Moment hierarchy for a Kitaev–Γ-type model on the square-hexagon-dodecagon lattice, K = (1, 1, 1), Γ = 0.2

Spins 1/2 with Pauli matrices σ = (X, Y, Z) sit on the infinite square-hexagon-dodecagon lattice (4.6.12). Its 2D cell has twelve sites (A1 to A12), and A11(−1,0) is A11 shifted by (−1,0) cells. Each cell's 18 bonds form three symmetry classes:
class 1, K₁ = 1: x-bonds A1–A2, A3–A5, A6–A7; y-bonds A4–A9, A8–A12, A10–A11 (making dimers)
class 2, K₂ = 1: z-bonds A1–A12, A2–A8, A3–A4, A5–A9, A6–A11, A7–A10 (making dimers)
class 3, K₃ = 1: x-bonds A4–A11(−1,0), A8–A9(0,1), A10–A12(1,−1); y-bonds A1–A3, A2–A6, A5–A7 (making dimers)
H = Σ K σᵞᵢσᵞⱼ + Γ Σ (σᵅᵢσᵝⱼ + σᵝᵢσᵅⱼ) counts each bond once, with Γ = 0.2. Here γ is the bond's own axis, and α and β are the other two. Bound the ground-state energy per site, e.

Bounds and proved ranges are rounded outwards (lower ends down, upper ends up), and a tiny safety margin can shift even round values. Gaps and percentages come from the printed numbers.

Let k₁, k₂, k₃ be the means of ⟨σᵞσᵞ⟩ over each class and g₁, g₂, g₃ those of ⟨σᵅσᵝ + σᵝσᵅ⟩ over each class. Then e = 0.5 k₁ + 0.5 k₂ + 0.5 k₃ + 0.1 g₁ + 0.1 g₂ + 0.1 g₃. A symmetry that permutes the bonds' axes permutes X, Y and Z with them, by a rotation that includes time reversal if the permutation is odd. One bond is diagonal in Bell states, with levels −1, −1, 0.6, 1.4. Term by term, e ≥ −(3/2) × 1 = −1.5000.

Any state bounds e from above. These repeat a unit along the given cell vectors, perhaps with commuting or disjoint gates on top, so that interval arithmetic can evaluate them on the infinite lattice.
optimized unit | repeated by | e ≤
twelve unentangled spins | (1,0) (0,1) | −0.7 + 10⁻⁶
twelve spins with 18 commuting gates exp(−iθSᶻSᶻ), one a bond, in local axes | (1,0) (0,1) | −0.8027
one 12-site cluster | (1,0) (0,1) | −0.8154
one 12-site cluster joined by two 4-site gates | (1,0) (0,1) | −0.8270

The matrix ⟨P†Q⟩ over any list of operators is positive semidefinite in every state. A ground state averaged over symmetries keeps its energy, so entries can be equated under translations and 12 point operations, and many vanish or coincide by spin symmetries and time reversal. Optimizing over the remaining entries, or moments, is a semidefinite program, whose dual certificate is verified in interval arithmetic. The list is centred on A1, with 1 included, and reach is the sum of an operator's sites' distances from the centre, in bonds. For example, with A1, A2, A12, A3 as sites 0 to 3, the matrix's real part includes
P \ Q | X₀ | X₁ | Y₂ | iZ₀Y₃ | iZ₀Z₁
X₀ | 1 | k₁ | ⟨X₀Y₂⟩ | k₃ | (1/2)g₁
X₁ | k₁ | 1 | ⟨X₁Y₂⟩ | 0 | (1/2)g₁
Y₂ | ⟨X₀Y₂⟩ | ⟨X₁Y₂⟩ | 1 | 0 | 0
iZ₀Y₃ | k₃ | 0 | 0 | 1 | ⟨Z₁Y₃⟩
iZ₀Z₁ | (1/2)g₁ | (1/2)g₁ | 0 | ⟨Z₁Y₃⟩ | 1

rung | operators added (how many) | moments | e ≥ | relative gap to −0.8270 | seconds
1 | X, Y, Z to reach 1 (12); H's own bond strings to reach 1 (9) | 15 | −0.9673 | 17% | <0.1
2 | X, Y, Z to reach 3 (48); H's own bond strings to reach 3 (27) | 221 | −0.9673 | 17% | <0.1
3 | other Pauli strings on bonds to reach 3 (54) | 388 | −0.9113 | 10% | <0.1
4 | products of spins two steps apart to reach 2 (72) | 913 | −0.8960 | 8.3% | 0.3
5 | three-spin products to reach 2 (81) | 1018 | −0.8937 | 8.1% | 0.5
6 | H's own bond strings to reach 7 (90); other Pauli strings on bonds to reach 5 (108); three-spin products to reach 5 (351) | 6204 | −0.8666 | 4.8% | 45
Three-spin products live on connected triples.

Starting from rung 5's −0.8937, each group of operators is either dropped or extended by one shell, and the extensions' gains were used to choose rung 6:
operators | e ≥ if dropped | next reach (how many) | moments | e ≥ if extended
X, Y, Z | −0.8980 | 4 (75) | 1643 | −0.8928
H's own bond strings | −0.8941 | 5 (54) | 1497 | −0.8805
other Pauli strings on bonds | −0.8984 | 5 (108) | 1655 | −0.8765
products of spins two steps apart | −0.8979 | 4 (189) | 2679 | −0.8912
three-spin products | −0.8960 | 3 (243) | 1459 | −0.8730
Dropping other Pauli strings on bonds costs most, 0.0047 or 7.0% of that rung's gap. Of the extensions that were run, that of three-spin products gains most, 0.0207 or 31% of that rung's gap.

Rung 6 raises the −1.5000 found by hand to −0.8666, with a separate certificate that isn't printed. So −0.8666 ≤ e ≤ −0.8270, which is 0.1270 to 0.1666 below the unentangled state's −0.7. Diagonalizing 12 sites with periods (1,0) (0,1) gives an uncertified −0.8448. Minimizing and maximizing a mean under rung 5 and e ≤ −0.8270 bounds it too.
symmetry-averaged mean | rung 6, uncertified | best trial state | proved range
k₁ | −0.541 | −0.510 | −0.869 to −0.131
k₂ | −0.530 | −0.492 | −0.832 to −0.158
k₃ | −0.494 | −0.467 | not run
g₁ | −0.247 | −0.308 | not run
g₂ | −0.285 | −0.332 | not run
g₃ | −0.305 | −0.282 | −0.755 to 0.321

At other values of Γ, rung 5 and a state with commuting gates, its repeating unit and angles chosen afresh for each row, give these bounds, beside some of the rung's uncertified means:
Γ | e ≥ | e ≤ | relative gap | g₁ | g₂ | g₃
−0.4 | −0.9690 | −0.8983 | 7.9% | 0.20 | 0.33 | 0.49
−0.2 | −0.8890 | −0.7937 | 12% | 0.12 | 0.19 | 0.21
0 | −0.8661 | −0.7204 | 20% | 0.00 | 0.00 | 0.00
0.4 | −0.9915 | −0.9480 | 4.6% | −0.41 | −0.43 | −0.41
0.6 | −1.1354 | −1.1179 | 1.6% | −0.54 | −0.55 | −0.52
1 | −1.5001 | −1.4999 | 0.013% | −0.67 | −0.67 | −0.67